Gap at charge neutrality in the continuum model of graphene twisted by 1°, with a sublattice mass

Write wave vectors in the basis of two unit moiré reciprocal vectors, the second 60° anticlockwise of the first, so that G has integer entries and K = (1/3, 1/3). In one valley and in meV, layer 1 has 300 σ·p + 15 σz with p = k + G + K, and layer 2 has 300 σ·p + 15 σz with p = k + G − K. Tunnelling from 2 to 1 is T = Σ (100 σ·n) exp(iq·r), over q = (−1/3, −1/3), (2/3, −1/3), (−1/3, 2/3), where n is q's direction turned anticlockwise by 90°. Number the bands in order as …, −1, 1, …, continuing from the bare cones. Bound Δ = min E₁(k) − max E₋₁(k).

Bounds, including those on ‖W‖ and |k| below, are rounded outwards (lower ones down, upper ones up). Percentages and bounds on Δ come from the printed numbers.

T has two off-diagonal entries, each 100 times a sum of three phases. So W, which is all of H but the kinetic term, has ‖W‖ ≤ 3×100 + 15 = 315.

H has no lowest level, so a truncated matrix A gives no bound by itself. In the window |E| < 18, and for |k| ≤ 0.578, an omitted wave keeps a margin d = 300(|G ± K| − 0.578) − 315 − 18. If every d is positive, the omitted block of H − E has an inverse between ±1/d, even while W is being switched on. So by the Schur complement, with N states kept, bands −1 and 1 lie between levels N/2 and N/2 + 1 of A − R and the same levels of A + R, where R = Σ W|p⟩⟨p|W/d over the omitted states. A bound counts only if it falls inside the window. Where a coarse search puts the edges:

states | least d | E₋₁ at K, in A | certified | E₁ at K′, in A | certified
24 | 300(√(7/3) − 0.578) − 333 ≈ −48 | −15.02 | no bound | 15.02 | no bound
48 | 300(√(13/3) − 0.578) − 333 ≈ 118 | −15.01 | not both in the window | 15.01 | not both in the window
108 | 300(√(25/3) − 0.578) − 333 ≈ 360 | −15.000 | [−15.003, −14.997] | 15.000 | [14.997, 15.003]

In A, E₋₁ is too low with 24 or 48 states, and E₁ is too high with 24 or 48 states. Threefold rotations leave 1/3 of the zone, a polygon with corners Γ = (0, 0), M′ = (1/2, −1/2), M = (0, 1/2), K′ = (2/3, −1/3) and K = (1/3, 1/3).

k | bare cones | E₋₁ | E₁
Γ | −173, 173 | [−15.2, −15.1] | [15.1, 15.2]
M′ | −87, 87 | [−15.1, −15.0] | [15.0, 15.1]
K | 0, 0 | [−15.1, −14.9] | [14.9, 15.1]
K′ | 0, 0 | [−15.1, −14.9] | [14.9, 15.1]

A is affine in k. On a triangle, the top Ritz value of A + R in the centre's states up to band −1 is convex, and so greatest at a corner. Six triangles give E₋₁ ≤ 12.1:

corners | top Ritz value there
Γ, M, (1/6, 1/6) | 4.2, 0.6, −12.4
Γ, (1/3, −1/6), K | 4.2, −4.9, 12.1
Γ, M′, (1/3, −1/6) | 4.2, 0.6, −12.4
(1/6, 1/6), M, K | −8.6, −8.8, −9.0
(1/3, −1/6), M′, K′ | −8.6, −8.8, −9.0
(1/3, −1/6), K′, K | −6.3, −1.1, 10.2

For E₁, add to A − R a large multiple of the projector on the centre's states up to band −1. By its rank, the least eigenvalue is still at most the level that bounds E₁. That is concave, and so least at a corner. Six triangles give E₁ ≥ −12.4:

corners | least eigenvalue there
Γ, M, (1/6, 1/6) | −4.3, −0.7, 12.4
Γ, (1/3, −1/6), K | −4.3, 4.8, −12.4
Γ, M′, (1/3, −1/6) | −4.3, −0.7, 12.4
(1/6, 1/6), M, K | 8.5, 8.8, 8.9
(1/3, −1/6), M′, K′ | 8.5, 8.8, 8.9
(1/3, −1/6), K′, K | 6.2, 1.0, −10.5

Conversely, E₋₁ ≥ −15.003 at K and E₁ ≤ 15.003 at K′, so Δ ≤ 30.006. The slack is the distance to that, as a share of its size. Now bisect the worst cell repeatedly, each half keeping its parent's bound if that is better.

triangles | max E₋₁ ≤ | min E₁ ≥ | Δ ≥ | slack | time
6 + 6 | 12.1 | −12.4 | −24.5 | 182% | 0.2 s
24 + 24 | −8.6 | 8.5 | 17.1 | 43% | 1.2 s
100 + 100 | −13.3 | 13.2 | 26.5 | 12% | 5.3 s
400 + 400 | −14.59 | 14.59 | 29.18 | 2.8% | 20 s

So 29.18 ≤ Δ ≤ 30.006 meV. The cells that could still hold the edges are too spread out to locate them.